Temple and Schur bounds for Cu₄ as a square

All 4 sites are Cu²⁺ (s = 1/2). H = Σ J Sᵢ·Sⱼ over 4 bonds (model values, cm⁻¹):
J = 100 on 2–3
J = 80 on 1–2
J = 70 on 1–4, 3–4
Bound E(S), the lowest energy of total spin S, and find the ground state's spin.

Bounds are rounded outwards (lower ones down, upper ones up), and the terms of Schur's sum are rounded up. Errors and differences come from the printed numbers.

With S(…) summing spins, H is H₀ = 70 S(1,3)·S(2,4) plus V = 10 S₁·S₂ + 30 S₂·S₃. If S(1,3) and S(2,4) have spins a and b, H₀ has Kambe's levels ε = −35 a(a+1) − 35 b(b+1) + 35 S(S+1). Piece by piece,
  10 S₂·S(1,3) ≥ −10×(1/2)×(1 + 1) = −10
  20 S₂·S₃ ≥ −20×(1/2)×(1/2 + 1) = −15
Pairs in several pieces get their full J: 20 + 10 = 30 on 2–3. So V ≥ −10 − 15 = −25.

By Weyl, a sector's nth level is at least its nth ε − 25; ρ is this bound for n = 2. Its first Kambe state has ⟨H⟩ = η ≥ E, where each bond of V adds J × projection factors × the dot product of the groups it joins. V's squared elements w to other states follow from 6j symbols, and only nonzero ones are listed. Temple gives E ≥ η − Σw/(ρ − η) if η < ρ. The Schur complement gives E ≥ L if L < ρ and Σ w/(ε − 25 − L) ≤ η − L.

S = 1, 3 multiplets: (a, b) = (1, 1) at ε = −70, (0, 1) at 0, (1, 0) at 0.
  η = −70 + 10×(1/2)×(1/2)×(−1) + 30×(1/2)×(1/2)×(−1) = −80, and ρ = −25.
  To (0, 1) at 0: w = (10 − 30)²×1/8 = 50
  To (1, 0) at 0: w = (10 + 30)²×1/8 = 200
  Temple: E ≥ −80 − 250/55 ≥ −84.55.
  Schur: L = −84.23 works, as 50/59.23 + 200/59.23 ≤ 0.845 + 3.377 = 4.222 ≤ 4.23.

S = 0, 2 multiplets: (a, b) = (1, 1) at ε = −140, (0, 0) at 0.
  η = −140 + 10×(1/2)×(1/2)×(−2) + 30×(1/2)×(1/2)×(−2) = −160, and ρ = −25.
  To (0, 0) at 0: w = (10 − 30)²×3/16 = 75
  Temple: E ≥ −160 − 75/135 ≥ −160.56.
  Schur: L = −160.56 works, as 75/135.56 ≤ 0.554 ≤ 0.56.

Diagonalization certifies −83.163 ≤ E(1) ≤ −83.162. Errors from that upper end, relative to η − E ≈ −80 + 83.162 = 3.162, with Schur and Ritz keeping the lowest Kambe states exactly:
  Weyl: ≥ −95 (374%)
  Temple: ≥ −84.55 (44%)
  1 state: ≥ −84.23 (34%), ≤ −80 (100%)
Second-order perturbation theory, −80 − 50/70 − 200/70 ≈ −83.57, is too low by 13% of η − E.

For other spins Weyl gives E(2) ≥ 45 from (1, 1). So S = 0 is lowest, by between −83.163 + 160 = 76.837 and −83.162 + 160.56 = 77.398 cm⁻¹.